Whole electrons as constraints: singlet isodiazene (H₂NN) as the N1–N2 bond stretches, (10e, 9o)

The model geometry, chosen for the singlet, is planar C2v, with these bond lengths in Å: N1–N2 1.20; N1–H1, N1–H2 1.05. Angle: H1–N1–H2 111°. From there N1–N2 is set to r = 1.2, 2.4, 3 and 3.8 Å, the pieces moving rigidly. At each point H is the Coulomb Hamiltonian of 10 electrons in the 9 active orbitals of a ¹A₁ CASSCF/cc-pVDZ solution, with 3 inner orbitals (3 a₁) kept full. This finite model is defined by its integrals in double precision, and its lower bounds say nothing about the continuum.

The active orbitals are rotated to diagonalize their Löwdin population on one side of the bond, A (N1, H1 and H2), assigned to A if that exceeds ½, and made natural within each side. At 3.8 Å, A has orbitals 1, 2, 3, 4, 5, 6 and 7 of these (C2v labels), where outer means beyond the valence shells:
1 (a₁): on N1; N1 2s 77%, N1 2p 13%
2 (a₁): σ(N–H); N1 2p 68%, H 1s 29%
3 (b₂): σ(N–H); N1 2p 58%, H 1s 41%
4 (b₁): N1 2pπ
5 (a₁): σ*(N–H); H 1s 53%, N1 2p 18%, non-valence 11%
6 (b₂): σ*(N–H); H 1s 57%, N1 2p 38%
7 (a₁): outer
8 (b₂): N2 2p
9 (b₁): N2 2pπ

E(r) is H's lowest singlet eigenvalue, in millihartree (mEh) from −110.105 hartree, and the stretching energy is E(3.8 Å) − E(1.2 Å). Do the density-matrix lower bounds share out fractions of an electron, and what does it buy to forbid that?

Energy bounds are rounded outwards (lower ones down, upper ones up). The gaps and percentages that follow come from the printed numbers.

⟨H⟩ is linear in the one- and two-electron density matrices (the moments), so its minimum under conditions that every state obeys is a lower bound, here certified in interval arithmetic. The minimizing moments are called the optimum. With annihilators a, occupations n = a†a and their total N, ⟨B†B⟩ ≥ 0 for any linear combination B of monomials aa (D), a†a† (Q) or a†a (G). For aaa (T1) or a†aa (T2), the three-electron terms cancel in ⟨B†B + BB†⟩ ≥ 0. The moments are spin-invariant, and obey the sum rules ⟨X(N − 10)⟩ = ⟨XS_z⟩ = 0 for X = 1 or a†a.

A count K, meaning a sum of occupations with integer coefficients, has integer eigenvalues, so ⟨(K − j)(K − j − 1)⟩ ≥ 0 for every whole j. This cut is linear in the moments. It says that if ⟨K⟩ has the fractional part f, then K's variance is at least f(1 − f), where G only asks for 0.

Full CI gives a numerically exact trial state Ψ, and a stretching energy of 223.532 mEh. Each lower bound below is followed by its gap to the trial energy, as a share of that. N_A counts the active electrons on A, and is listed by its mean and variance (rounded and uncertified).
r | E ≤ | N_A in Ψ | E ≥ by DQG | its N_A | E ≥ by DQG+T1+T2 | its N_A
1.2 Å | 0.487 | 6.367, 0.705 | −24.0 (11%) | 6.369, 0.664 | −0.212 (0.31%) | 6.367, 0.702
2.4 Å | 208.140 | 7.002, 0.007 | 190.43 (7.9%) | 7.010, 0.011 | 207.635 (0.23%) | 7.002, 0.007
3 Å | 219.402 | 7.000, 0.000 | 204.66 (6.6%) | 7.000, 0.001 | 219.026 (0.17%) | 7.000, 0.000
3.8 Å | 224.019 | 7.000, 0.000 | 209.75 (6.4%) | 7.000, 0.000 | 223.663 (0.16%) | 7.000, 0.000
At 3.8 Å neither optimum clearly breaks the cut for N_A, but other counts can still be too sharp. (A's number of orbitals is 7 at 3.8 Å but 6 at 1.2 Å, which shifts N_A between rows by itself.)

At 3.8 Å, Ψ has the leading weights |222100021⟩ 0.965, |211111021⟩ 0.0086, |220102021⟩ 0.0050, |202120021⟩ 0.0047 (digits are occupations), and the mean occupations 1.99, 1.97, 1.97, 1.00, 0.03, 0.03, 0.01, 2.00, 1.00. The DQG optimum has 1.98, 1.97, 1.97, 1.01, 0.03, 0.03, 0.02, 2.00, 1.00. A search over coefficients 0 and ±1 now adds, at first one at a time, cuts that are violated by over 0.001 (n with no arrow counts both spins). Each line describes the optimum under the cuts above it, only the first few are shown, and a sum marked ≈ was taken before rounding. From DQG, each line's cut is the best of up to six tried.

From DQG, where E ≥ 209.75:
K = n₄↑ + n₇↑ + n₈↑ + n₉↑ has the mean 2.0129 and the variance 0.0100, below 0.0129×0.9871 = 0.0127 (in Ψ, 2.0061 and 0.0087). Imposing ⟨(K − 2)(K − 3)⟩ ≥ 0 gives E ≥ 209.90, with 1.1% of the gap closed.
K = n₄↑ + n₈↑ + n₉↑ − n₄↓ has the mean 1.4999 and the variance 0.2474, below 0.4999×0.5001 = 0.2500 (in Ψ, 1.5000 and 0.2568). Imposing ⟨(K − 1)(K − 2)⟩ ≥ 0 gives E ≥ 209.93, with 1.3% of the gap closed so far.

At 2.4 Å, the orbitals are 1 [mainly s, a₁], 2 [σ(N–N, N–H), a₁], 3 [σ(N–H), b₂], 4 [N1 2pπ, b₁], 5 [σ*(N–H), a₁], 6 [σ*(N–H), b₂], 7 [partly outer, a₁], 8 [N2 2p, b₂] and 9 [N2 2pπ, b₁], with the first 7 on A. Ψ has the leading weights |222100021⟩ 0.955, |211111021⟩ 0.0078, |220102021⟩ 0.0049, |222200020⟩ 0.0041, and the mean occupations 1.98, 1.97, 1.97, 1.00, 0.03, 0.03, 0.02, 2.00, 1.00. The DQG optimum has 1.98, 1.96, 1.97, 1.01, 0.03, 0.03, 0.03, 1.97, 1.02.

From DQG, where E ≥ 190.43:
K = n₁↑ + n₄↑ + n₅↓ + n₆↓ + n₈↑ + n₉↑ − n₁↓ − n₄↓ − n₅↑ − n₆↑ has the mean 1.495 and the variance 0.238, below 0.495×0.505 = 0.250 (in Ψ, 1.499 and 0.281). Imposing ⟨(K − 1)(K − 2)⟩ ≥ 0 gives E ≥ 190.52, with 0.5% of the gap closed.
K = n₄↑ + n₇↑ + n₈↑ + n₉↑ has the mean 2.0145 and the variance 0.0101, below 0.0145×0.9855 = 0.0143 (in Ψ, 2.0088 and 0.0112). Imposing ⟨(K − 2)(K − 3)⟩ ≥ 0 gives E ≥ 190.71, with 1.6% of the gap closed so far.
K = n₄↑ + n₈↑ + n₉ has the mean 2.5127 and the variance 0.2458, below 0.5127×0.4873 = 0.2498 (in Ψ, 2.4993 and 0.2501). Imposing ⟨(K − 2)(K − 3)⟩ ≥ 0 gives E ≥ 190.75, with 1.8% of the gap closed so far.

The lower bounds after up to 17 such cuts each (at most 12 a round), with the share of each gap that the cut for N_A alone closes, and that all of them close (– if the search found none violated by over 0.001 at the start, or there was no gap):
r | DQG and cuts | N_A alone | all cuts | DQG+T1+T2 and cuts | N_A alone | all cuts
1.2 Å | −23.8 (11%) | – | 0.8% | −0.212 (0.31%) | – | –
2.4 Å | 190.80 (7.8%) | – | 2.1% | 207.635 (0.23%) | – | –
3 Å | 204.88 (6.5%) | – | 1.5% | 219.026 (0.17%) | – | –
3.8 Å | 210.00 (6.3%) | – | 1.8% | 223.663 (0.16%) | – | –

At 3.8 Å, DQG with cuts (24 s, the whole search included) is still looser than DQG+T1+T2 without (11 s). In this orbital space the stretching energy is at least 209.75 − 0.487 = 209.263 mEh by DQG, and at least 223.663 − 0.487 = 223.176 by DQG+T1+T2.